Sturmian bounds for LiH₆⁸⁺ as a piece of the simple cubic lattice

Nuclei 1–7, of charges 1, 1, 1, 3, 1, 1, 1, are fixed at (0,0,1), (0,1,1), (1,0,1), (1,1,0), (1,1,1), (2,1,0) and (2,1,1), in units of 1.2. An electron in ℝ³, at distances r₁, …, r₇ from them, has H = −½Δ − 1/r₁ − 1/r₂ − 1/r₃ − 3/r₄ − 1/r₅ − 1/r₆ − 1/r₇ in atomic units. We enclose its ground energy E.

Bounds are rounded outwards (lower ones down, upper ones up), and the ratios Mv/v up for E's lower bound and down for its upper one. Gaps and percentages of −E come from the printed bounds.

The point group is C₁, and no two sites are equivalent. The table gives the distances Rᵢⱼ, the potential of the other charges Zⱼ, and ⟨H⟩ (rounded up) in each nucleus's own 1s orbital. Distances, overlaps and matrices are shown rounded, but used unrounded.
site | to 1 | to 2 | to 3 | to 4 | to 5 | to 6 | to 7 | Σ Zⱼ/Rᵢⱼ | 1s energy
1 | 0 | 1.2 | 1.2 | 2.08 | 1.70 | 2.94 | 2.68 | 4.41 | −4.44
2 | 1.2 | 0 | 1.70 | 1.70 | 1.2 | 2.68 | 2.4 | 4.81 | −4.74
3 | 1.2 | 1.70 | 0 | 1.70 | 1.2 | 2.08 | 1.70 | 5.09 | −4.97
4 | 2.08 | 1.70 | 1.70 | 0 | 1.2 | 1.2 | 1.70 | 3.92 | −8.40
5 | 1.70 | 1.2 | 1.2 | 1.2 | 0 | 1.70 | 1.2 | 6.18 | −5.57
6 | 2.94 | 2.68 | 2.08 | 1.2 | 1.70 | 0 | 1.2 | 5.12 | −4.86
7 | 2.68 | 2.4 | 1.70 | 1.70 | 1.2 | 1.2 | 0 | 4.81 | −4.74
Site 4 gives E ≤ −8.40, and merging all 9 units of charge gives E ≥ −40.5.

In the inner product of −½Δ + k²/2, k/rᵢ = Σₙ Pᵢₙ/n, where Pᵢₙ projects on the n² Sturmians of shell n about site i (hydrogen orbitals, all with exponent k). So H ≥ −k²/2 exactly when K = Σ ZᵢPᵢₙ/n is at most k (Birman–Schwinger). Past shell N, replacing 1/n by 1/(N+1) raises K and gives a lower bound on E, while replacing it by 0 gives an upper bound. As Σₙ Pᵢₙ = 1, either leaves a finite matrix.

For N = 1, K ≤ 4.5 + ½Σ ZᵢPᵢ₁, and that sum's nonzero eigenvalues are those of Mᵢⱼ = S(Rᵢⱼ)Zⱼ, with the overlap S(R) = (1+kR)e^(−kR). For a positive v, the top one lies between the least and greatest (Mv)ᵢ/vᵢ (Collatz–Wielandt). At k = 6.1, S(1.2) = 0.0055 and the rest are under 0.0005. With v = 1 the greatest ratio is 3.013. So K ≤ 4.5 + 3.013/2 ≤ 6.1, and E ≥ −18.605.
For the upper bound, K ≥ Σ ZᵢPᵢ₁. At k = 3, S(1.2) = 0.126, S(1.70) = 0.037, S(2.08) = 0.014, S(2.4) = 0.0061, S(2.68) = 0.0029 and S(2.94) = 0.0015. Here are M and a v:
M | 1 | 2 | 3 | 4 | 5 | 6 | 7 | v | Mv/v
1 | 1 | 0.126 | 0.126 | 0.043 | 0.037 | 0.001 | 0.003 | 0 | –
2 | 0.126 | 1 | 0.037 | 0.112 | 0.126 | 0.003 | 0.006 | 0 | –
3 | 0.126 | 0.037 | 1 | 0.112 | 0.126 | 0.014 | 0.037 | 0 | –
4 | 0.014 | 0.037 | 0.037 | 3 | 0.126 | 0.126 | 0.037 | 6 | 3.041
5 | 0.037 | 0.126 | 0.126 | 0.377 | 1 | 0.037 | 0.126 | 1 | 3.299
6 | 0.001 | 0.003 | 0.014 | 0.377 | 0.037 | 1 | 0.126 | 1 | 3.299
7 | 0.003 | 0.006 | 0.037 | 0.112 | 0.126 | 0.126 | 1 | 0 | –
So K reaches 3.041 ≥ 3, and E ≤ −4.5.

More shells, with k tuned, give these bounds in interval arithmetic.
N | functions | tail 9/(N+1) | lower | upper | gap/(−E) | time
1 | 7 | 9/2 | −18.1 | −4.6 | 161% | 60 ms
2 | 35 | 3 | −12.6 | −5.3 | 87% | 40 ms
3 | 98 | 9/4 | −10.3 | −6.5 | 45% | 60 ms
4 | 210 | 9/5 | −9.35 | −7.37 | 24% | 0.1 s
6 | 637 | 9/7 | −8.77 | −8.12 | 7.8% | 0.8 s
8 | 1428 | 1 | −8.63 | −8.32 | 3.7% | 4.6 s
9 | 1995 | 9/10 | −8.59 | −8.36 | 2.8% | 8.1 s
From N = 6 to 9 the gap falls like N^−2.6. At N = 9 the printed upper bound still doesn't beat site 4's single orbital, −8.40. An uncertified Ritz calculation in 346 Gaussians gives −8.50.

A cut only misprices the weight beyond it. Here, uncertified, are the N = 9 trial state's weights ⟨Pᵢₙ⟩ in percent, the Gaussians' ⟨1/rᵢ⟩ = −∂E/∂Zᵢ, and the same derivative of the N = 2 lower bound.
site | n=1 | 2 | 3 | 4 | 5 | 6 | 7 | 8 | n>8 | ⟨1/rᵢ⟩ | at N=2
1 | <0.1 | 0.4 | 2.9 | 11.1 | 23.2 | 23.7 | 11.9 | 6.9 | 19.9 | 0.495 | 1.66
2 | 0.2 | 1.9 | 9.7 | 24.2 | 27.2 | 13.2 | 6.6 | 4.2 | 12.8 | 0.608 | 1.66
3 | 0.3 | 2.5 | 11.1 | 25.3 | 25.9 | 11.7 | 6.4 | 4.0 | 12.8 | 0.623 | 1.66
4 | 83.4 | 14.2 | 2.0 | 0.3 | 0.1 | <0.1 | <0.1 | <0.1 | <0.1 | 2.89 | 4.97
5 | 3.2 | 14.3 | 30.9 | 26.7 | 9.1 | 5.0 | 2.5 | 1.8 | 6.5 | 0.914 | 1.67
6 | 1.6 | 10.4 | 29.6 | 31.3 | 11.2 | 4.8 | 2.6 | 1.9 | 6.6 | 0.850 | 1.67
7 | 0.3 | 2.5 | 11.4 | 25.6 | 25.5 | 11.4 | 6.3 | 4.1 | 12.9 | 0.624 | 1.66
So ⟨−½Δ⟩ ≈ −8.501 + 0.495 + 0.608 + 0.623 + 3×2.89 + 0.914 + 0.850 + 0.624 ≈ 4.3. Cutting only some sites from 6 shells to 2 drops the lower bound from −8.769 to −9.349 for {1} (6.9% of −E), −9.271 for {2} (6.0%), −9.264 for {3} (5.9%), −9.262 for {7} (5.9%), −9.104 for {6} (4.0%), −9.092 for {5} (3.9%) and −8.772 for {4} (0.036%).

Multiplying every length by t, at N = 6, with the nuclear repulsion U ≥ 21.08/t:
t | E | gap/(−E) | E + U at least
0.25 | [−19.060, −19.009] | 0.27% | 65.2
0.5 | [−12.70, −12.55] | 1.2% | 29.4
0.75 | [−10.05, −9.71] | 3.5% | 18.0
1 | [−8.77, −8.12] | 8.0% | 12.3
1.25 | [−8.12, −7.07] | 15% | 8.74
1.5 | [−7.78, −6.30] | 23% | 6.27
2 | [−7.52, −5.30] | 42% | 3.02
E rises with t (Lieb–Simon), so each row's lower bound holds out to the next, starting from −40.5 at t = 0. That keeps E + U above Li²⁺'s −4.5 for all t ≤ 2.